A stack of three layers of electrons

Fermions with the Coulomb interaction fill parallel planes, each with density 1/(πr_s²) and a neutralizing background in that plane, with no tunnelling. In Hartree units, we bound the ground-state energy per particle, ε, for d = 20, 40 and 100.

Layer | Height z | Charge | r_s | Flavours | Principal masses
1 | 0 | −1 | 30 | 2 | 2
2 | d | −1 | 40 | 2 | 5
3 | 2d | −1 | 80 | 4 | 2, 4

Bounds on ε are rounded outwards (lower ones down, upper ones up). Gaps and the trial's gain come from the printed numbers.

A layer with ν flavours has kinetic energy at least t = 1/(ν m r_s²), and its Fermi sea has the exchange energy −8/(3π√ν r_s), with m the masses' geometric mean and exchange reduced by the ellipse. From above, each layer is independently a sea, a polarized sea or a crystal (a polarized determinant of Gaussians on a triangular lattice). Let x be its share of the particles.

Layer | Share x | t | Exchange | Best state | Kinetic | Potential
1 | 64/109 | 0.0002778 | −0.0200 | crystal | 0.00212 | −0.03502
2 | 36/109 | 0.0000625 | −0.0150 | crystal | 0.000778 | −0.02682
3 | 9/109 | 0.0000138 | −0.00527 | crystal | 0.000422 | −0.01347
So Σxt = 0.00018 and ε ≤ −0.0289.

From below (Onsager, Lieb–Narnhofer), smear each charge of layer i, and its background, over a ball of radius Rᵢ, and let zᵢⱼ be the layers' distances. By Newton's theorem that can only lower repulsion. The smeared energy is positive, once the self-energies 3x/(5R) are added. A sheet's potential is −2πn|z|, so unsmearing the backgrounds costs xᵢ⟨|zᵢⱼ + h − h′| − zᵢⱼ⟩/r_s,j² for each ordered pair of layers, h and h′ being heights in their balls. Within a layer that's 18xR/(35r_s²). For hollow shells 3/5 and 18/35 become 1/2 and 2/3.

d = 20 | 1 | 2 | 3
R | 28 | 29 | 38
R/r_s | 0.93 | 0.73 | 0.48
self-energy | 0.01258 | 0.00683 | 0.00130
own background | 0.00939 | 0.00308 | 0.00025
The overlap 1–2 (28 + 29 > 20) costs 0.00176, 2–3 (29 + 38 > 20) costs 0.00042 and 1–3 (28 + 38 > 40) costs 0.00005. So ε ≥ 0.00018 − 0.02071 − 0.01272 − 0.00223, which certifies −0.0355.

d = 40 | 1 | 2 | 3
R | 31 | 37 | 53
R/r_s | 1.0 | 0.93 | 0.66
self-energy | 0.01136 | 0.00536 | 0.00093
own background | 0.01040 | 0.00393 | 0.00035
The overlap 1–2 (31 + 37 > 40) costs 0.00027 and 2–3 (37 + 53 > 40) costs 0.00020. The remaining overlap 1–3 costs less than 0.00001. So ε ≥ 0.00018 − 0.01765 − 0.01468 − 0.00048, which certifies −0.0327.

d = 100 | 1 | 2 | 3
R | 32 | 43 | 83
R/r_s | 1.1 | 1.1 | 1.0
self-energy | 0.01101 | 0.00461 | 0.00060
own background | 0.01074 | 0.00456 | 0.00055
The overlap 2–3 costs less than 0.00001. So ε ≥ 0.00018 − 0.01622 − 0.01585 − 0.00001, which certifies −0.0319.

ε ≥ | d = 20 | d = 40 | d = 100
equal shells | −0.0373 (R = 23) | −0.0343 (R = 27) | −0.0340 (R = 29)
unequal shells | −0.0371 | −0.0340 | −0.0332
unequal balls | −0.0355 | −0.0327 | −0.0319
best gap/0.0291, the trial's gain over Σxt | 23% | 13% | 10%